Is there a gap in a qutrit chain with the moves 01 ↔ 10, 02 ↔ 20 and 12 ↔ 21?

Each site of an infinite chain has the states |0⟩, |1⟩, |2⟩, and H = Σhᵢ, where hᵢ acts on 2 consecutive sites as P₁ + P₂ + P₃ + (1/2)P₄, with orthogonal projectors on
P₁: 2|01⟩ − 3|10⟩
P₂: 2|02⟩ − 3|20⟩
P₃: |12⟩ − |21⟩
P₄: the span of |11⟩, |22⟩
Bound Δ, the infimum of the positive spectrum over all finite defects and domain walls between zero-energy states.

All bounds are rounded outwards (lower ones down, upper ones up). The percentage width comes from the printed bounds, as does the percentage after “at least”, which is rounded down.

The moves conserve the counts N(1) and N(2). Up to period 3, the repeating pattern on which no term acts is 0.

Upper bounds. H maps a finite defect in such patterns only to other shapes and positions of it, and any positive level among these is at least Δ (z is the Bloch phase per step, tried at ±1). A search of hundreds of defects for low levels gave this example:
- …000 1 000… only hops, in steps of 1. On it 13H = 13 − 6z − 6z⁻¹. At z = 1 this is 1/13.

On 3 sites, h₁+h₂ splits the strings on which it acts into connected classes:
001 010 100 (and 1 more with this spectrum): [[4,−6,0], [−6,13,−6], [0,−6,9]]/13, eigenvalues 0, 7/13, 19/13
011 101 110 (and 1 more with this spectrum): [[21,−12,0], [−12,26,−12], [0,−12,31]]/26, characteristic polynomial (x − 1)(676x² − 1352x + 363), eigenvalues (26 − √313)/26, 1, (26 + √313)/26
012 021 102 120 201 210: [[21,−13,−12,0,0,0], [−13,21,0,0,−12,0], [−12,0,26,−12,0,0], [0,0,−12,31,0,−13], [0,−12,0,0,26,−12], [0,0,0,−13,−12,31]]/26, eigenvalues 0, 7/13 (×2), 19/13 (×2), 2
111 (and 1 more with this spectrum): 1
112 121 211 (and 1 more with this spectrum): [[2,−1,0], [−1,2,−1], [0,−1,2]]/2, characteristic polynomial (x − 1)(2x² − 4x + 1), eigenvalues (2 − √2)/2, 1, (2 + √2)/2

A short certificate, checked exactly, is M = 0.75{h₁,h₂} + 0.25{h₂,h₃} + {h₁,h₃} + ΣᵢΣ_P aᵢ(P) g(P) Pᵢ ≥ 0, where h = Σg(P) P:
projector | g | a₁, a₂, a₃ | g − Σa
P₁, P₂ | 1 | 0.35, 0.45, 0.13 | 0.07
P₃ | 1 | 0.25, 0.55, 0.13 | 0.07
P₄ | 1/2 | 0, 0.35, 0.08 | 0.07
The anticommutators have total weight 1 at each distance up to 2, as in H², and farther terms commute and have products ≥ 0. So the translates of M add up to at most H² − 0.07H, and Δ ≥ 0.07.

Lower bounds. Let εₘ be the least nonzero level of m consecutive terms with open ends. Terms more than 1 apart commute, so their products are ≥ 0, and ‖h‖ ≤ 1. Squaring the block and adding its translates, as Knabe did, then gives Δ ≥ (mεₘ − 1)/(m − 1), which no length below makes positive. Gosset and Mozgunov's weights j(m + 1 − j) on the terms give (28/27)(ε₆ − 3/28) at m = 6. More flexibly, a semidefinite program makes Σᵢⱼhᵢhⱼ/(m − |i − j|) − γΣhᵢ/m + Y⊗1 − 1⊗Y ≥ 0 on the block, where Y acts on the excited states of m − 1 terms, within each class of strings that they connect. Over all translates Y cancels and only distant products are missing, so H² ≥ γH and Δ ≥ γ.
m | largest matrix | εₘ ≥ | in the class of | Gosset–Mozgunov | unknowns in Y | γ | seconds
2 | 6 | 0.2928 | 112 | none | 5 | none | 0.03
3 | 12 | 0.2112 | 0112 | none | 47 | 0.0769230 | 0.1
4 | 30 | 0.1690 | 00112 | none | – | not run | 0.03
5 | 90 | 0.1443 | 000112 | 0.00157 | – | not run | 0.07
6 | 210 | 0.1286 | 0000112 | 0.0222 | – | not run | 0.3

What mattered at m = 3. Each version of that inequality is limited by a worst block state (uncertified), whose products at distance 0, 1, … add up to about the best γ, in units of its energy. With Y = 0 it has 21, 50, 29% of its energy on successive terms (averaged over degenerate states), whereas Y forces equal shares.
version | % of its energy in the leading parts of h | products by distance | γ
Y = 0 | P₄: 65, P₃: 17, P₁: 9, P₂: 9 | 0.673, −0.682, 0.0003 | none
no products beyond distance 1 | P₄: 80, P₃: 20 | 0.600, −0.600 | none
full | P₁: 50, P₂: 50 | 1.0000, −0.9231, ≈0 | 0.0769230

So 0.0769230 ≤ Δ ≤ 1/13, a width of under 0.001% of the upper bound. The level ε₆ exceeds Δ by at least 67%.